O(3) quantum rotors on the kagome bilayer

Each site of the infinite kagome bilayer (one layer directly above the other) has a unit vector n with 3 components, whose squared angular momentum L² has levels l(l + 1). A site has 4 in-plane bonds and 1 interlayer bond.
H = ½ Σ L_i² − (1/8) Σ_in-plane n_i·n_j − ¼ Σ_interlayer n_i·n_j.
Bound the ground-state energy per site, e.

Bounds are rounded outwards (lower ones down, upper ones up). Gaps come from the printed bounds.

Write the coupling as −(3/8)n·γn, where the matrix γ has 1/6 on in-plane bonds and 1/3 on interlayer bonds. Then −1 ≤ γ ≤ 1, and dropping L² gives e ≥ −3/8. Next give each bond the share |γ_ij| of its ends' kinetic energy. Its ground state is rotation invariant, and there it is |γ_ij| times the pendulum L² − ¾ cos θ, with cos θ = n_i·n_j, which is tridiagonal on the zonal harmonics C_l, since cos θ C_l = ((l + 1)C_(l+1) + l C_(l−1))/(2l + 1). Its off-diagonal entries are negative, so putting any positive numbers in place of the C_l bounds it by the least ratio of a row's value to its C_l. Successive ratios C_l/C_(l−1) = 0.121, 0.0494, 0.0276, 1, 1, … give at least −0.09084. The shares add up to ½ per site, so e ≥ −0.0455.

Completing a square gives L_i² ≥ div F_i − F_i² for any tangent field F_i. For a matrix B = b(γ), let F_i be the part of (Bn)_i tangent to the sphere, and s = n_i·(Bn)_i. Then L_i² ≥ 2(B_ii − s) + s² − (Bn)_i², and s² − 2s ≥ −1. What is left of H is a quadratic form in unit vectors, which its extreme eigenvalue bounds, so
e ≥ tr b − 1/2 − ½ max(b² + ¾γ),
with the trace taken per site and the maximum over −1 ≤ γ ≤ 1. Closed walks, with steps u = 1/6 and v = 1/3, give tr γ² = 4u² + v² = 2/9, tr γ³ = 4u³ = 1/54, tr γ⁴ = 28u⁴ + 24u²v² + v⁴ = 35/324, tr γ⁵ = 60u⁵ + 40u³v² = 55/1944 and tr γ⁶ = 264u⁶ + 420u⁴v² + 60u²v⁴ + v⁶ = 371/5832, while tr γ = 0.
b = 1.103 − 0.34γ has tr b = 1.103 and b² + ¾γ = 1.216609 − 0.00004γ + 0.1156γ² ≤ 1.3323, so e ≥ −0.0632.
b = 1.07 − 0.362γ − 0.077γ² has tr b ≈ 1.05289 and b² + ¾γ = 1.1449 − 0.02468γ − 0.033736γ² + 0.055748γ³ + 0.005929γ⁴ ≤ 1.1482, so e ≥ −0.0213.
b = 1.058 − 0.355γ − 0.071γ² − 0.025γ³ has tr b ≈ 1.04176 and b² + ¾γ = 1.119364 − 0.00118γ − 0.024211γ² − 0.00249γ³ + 0.022791γ⁴ + 0.00355γ⁵ + 0.000625γ⁶ ≤ 1.1194, so e ≥ −0.0180.
The spherical model's b = √(1.102 − ¾γ) has tr b ≥ 1.03458 by Gauss quadrature, so e ≥ −0.0165.

From above, independent rotors with |ψ|² = exp(κ cos θ) have ⟨cos θ⟩ = m(κ) = coth κ − 1/κ and energy ¼κm − (3/8)m². No κ that was tried goes below 0. Let h = ¾γn. The Jastrow state |ψ|² = exp(½β Σ n·h) has, by parts, the energy (¼β − ½)⟨n·h⟩. Take β = 0.97. Given the neighbours, n·h has the mean |h|m(β|h|). As m(x)/x falls, |h| ≤ 3/4, and ⟨h²⟩ ≥ 1/8 by Griffiths' inequality, ⟨n·h⟩ ≥ (1/6)m(0.7275) ≥ 0.03905, and e ≤ −0.0100.

The table collects the lower bounds, by the degree of b. Gaps to −0.0100 are relative to the best trial state's |e|, 0.0100.
method | e ≥ | gap | seconds
single bonds | −0.0455 | 355% | –
degree 1 | −0.0632 | 532% | 0.007
degree 2 | −0.0213 | 113% | 0.009
degree 3 | −0.0180 | 80% | 0.01
degree 5 | −0.0166 | 66% | 0.01
degree 8 | −0.0165 | 65% | 0.04
square root | −0.0165 | 65% | 0.2
So −0.0165 ≤ e ≤ −0.0100. Second-order perturbation theory gives −(2 × 1/64 + 1/2 × 1/16)/6 ≈ −0.0104, which isn't excluded. Spin waves give −3/8 + 0.833 ≈ 0.46, above a trial state.

With the coupling scaled, and the better lower bound's gap relative to the size of the upper bound:
factor | e ≥ (bonds) | e ≥ (square root) | e ≤ | state | gap
1/8 | −0.000738 | −0.000247 | −0.000162 | Jastrow | 52%
1/4 | −0.00293 | −0.00099 | −0.00064 | Jastrow | 55%
1/2 | −0.01163 | −0.00399 | −0.00258 | Jastrow | 55%
2 | −0.169 | −0.073 | −0.036 | Jastrow | 103%
4 | −0.548 | −0.335 | −0.181 | product | 85%
16 | −3.812 | −3.169 | −2.921 | product | 8.5%